The one-dimensional exponential model of H₄

Four electrons on a continuous line repel by w(r) = exp(−r/2), in atomic units. Fixed nuclei of charges 1, 1, 1 and 1 at x = −2.25, −0.75, 0.75 and 2.25 attract each with v(x) = −exp(−|x + 2.25|/2) − exp(−|x + 0.75|/2) − exp(−|x − 0.75|/2) − exp(−|x − 2.25|/2). E is the lowest singlet, and E′ the second singlet. Nuclear repulsion is not included.

Bounds, including those on v and orbital energies, are rounded outwards (lower ones down, upper ones up). Gaps come from the printed numbers.

Cutting the line at ±25 with Neumann conditions can only lower E, and v ≥ −0.001 outside. With one, two, three or four electrons out there, their repulsion dropped and the rest bounded as below, the energy is at least −4.022 − 0.001 = −4.023, −3.249 − 2 × 0.001 = −3.251, −1.888 − 3 × 0.001 = −1.891 or −4 × 0.001 = −0.004. So a lower bound for |x| < 25 holds on the whole line, up to −4.023.

At the nuclei, v(0.75) = −exp(−1.5) − exp(−0.75) − 1 − exp(−0.75) = −2.168 and v(2.25) = −exp(−2.25) − exp(−1.5) − exp(−0.75) − 1 = −1.801. Inside the cuts, orbitals 1 to 6 have energies of at least −1.888, −1.480, −1.056, −0.658, −0.352, −0.169. Dropping w gives E ≥ −2 × 1.888 − 2 × 1.480 = −6.736.

A preliminary trial state gives E ≤ −4.4. Bazley's inequality w ≥ P[P(w + c)⁻¹P]⁻¹P − c holds for any projection P and shift c > 0. If P keeps the orbital products with energy under the cutoff −4.4 + 6c, all others stay at or above −4.4, and a finite matrix gives the bound. Projected singly, the pairs in the orbitals (1,1,2,2), even or odd under exchange, would trade means for harmonic means:
pair | number | ⟨w⟩ | 1/⟨1/(w + 0.05)⟩ − 0.05
(1,1) even | 1 | 0.589 | 0.486
(1,2) odd | 3 | 0.461 − 0.134 ≈ 0.327 | 0.264
(1,2) even | 1 | 0.461 + 0.134 ≈ 0.595 | 0.494
(2,2) even | 1 | 0.445 | 0.275
First order is about −6.736 + 0.589 + 3 × 0.327 + 0.595 + 0.445 ≈ −4.126. The cutoff −4.1 keeps 133 singlets and gives −4.441. The best trial state's main configurations in the first eight orbitals have these uncertified weights.
orbitals | energy | in that matrix's lowest state | in the best trial state
(1,1,2,2) | −2 × 1.888 − 2 × 1.480 = −6.736 | 0.6757 | 0.6635
(1,1,2,4) | −2 × 1.888 − 1.480 − 0.658 = −5.914 | 0.1635 | 0.1703
(1,2,2,3) | −1.888 − 2 × 1.480 − 1.056 = −5.904 | 0.1153 | 0.1139
(1,1,3,3) | −2 × 1.888 − 2 × 1.056 = −5.888 | 0.0223 | 0.0241
(1,2,3,4) | −1.888 − 1.480 − 1.056 − 0.658 = −5.082 | 0.0053 | 0.0059
(1,1,2,6) | −2 × 1.888 − 1.480 − 0.169 = −5.425 | 0.0042 | 0.0043
(1,2,2,5) | −1.888 − 2 × 1.480 − 0.352 = −5.200 | 0.0029 | 0.0033
all others | – | 0.0108 | 0.0147

Rayleigh–Ritz with walls at ±25 gives upper bounds, and gaps are relative to w's effect, 2.32.
c | cutoff | Neumann states | lower | upper | gap | time
0.05 | −4.1 | 133 | −4.441 | −4.416 | 1.1% | 0.12 s
0.15 | −3.5 | 375 | −4.432 | −4.418 | 0.60% | 0.24 s
0.3 | −2.6 | 1393 | −4.4258 | −4.4194 | 0.28% | 1.4 s
So −4.4258 ≤ E ≤ −4.4194. Removing electrons in turn (the least spin is lowest, by Lieb–Mattis) leaves H₄⁺ in [−4.0203, −4.0174], costing 0.3991 to 0.4084, then H₄²⁺ in [−3.24793, −3.24775], costing 0.76947 to 0.77255, then H₄³⁺ in [−1.88776, −1.88773], costing 1.35999 to 1.36020.

The same method encloses the other state.
state | bound without w (inside the cuts) | main orbitals and weight | lower | upper | minus E
second singlet | −6.312 | (1,1,2,5), 40% | −4.0925 | −4.0837 | [0.3269, 0.3421]

Moving the four nuclei gives:
spacings | nuclear repulsion | that plus E | E′ − E
0.5, 0.5, 0.5 | 3w(0.5) + 2w(1) + w(1.5) = 4.0218 | [−1.580, −1.563] | [0.266, 0.302]
1, 1, 1 | 3w(1) + 2w(2) + w(3) = 2.7785 | [−2.246, −2.233] | [0.323, 0.353]
1.5, 1.5, 1.5 | 3w(1.5) + 2w(3) + w(4.5) = 1.96876 | [−2.4571, −2.4506] | [0.3269, 0.3421]
2, 2, 2 | 3w(2) + 2w(4) + w(6) = 1.4241 | [−2.495, −2.484] | [0.285, 0.311]
3, 3, 3 | 3w(3) + 2w(6) + w(9) = 0.7801 | [−2.4182, −2.4105] | [0.1146, 0.1363]
So along this path the total has a local minimum between (1.5, 1.5, 1.5) and (3, 3, 3).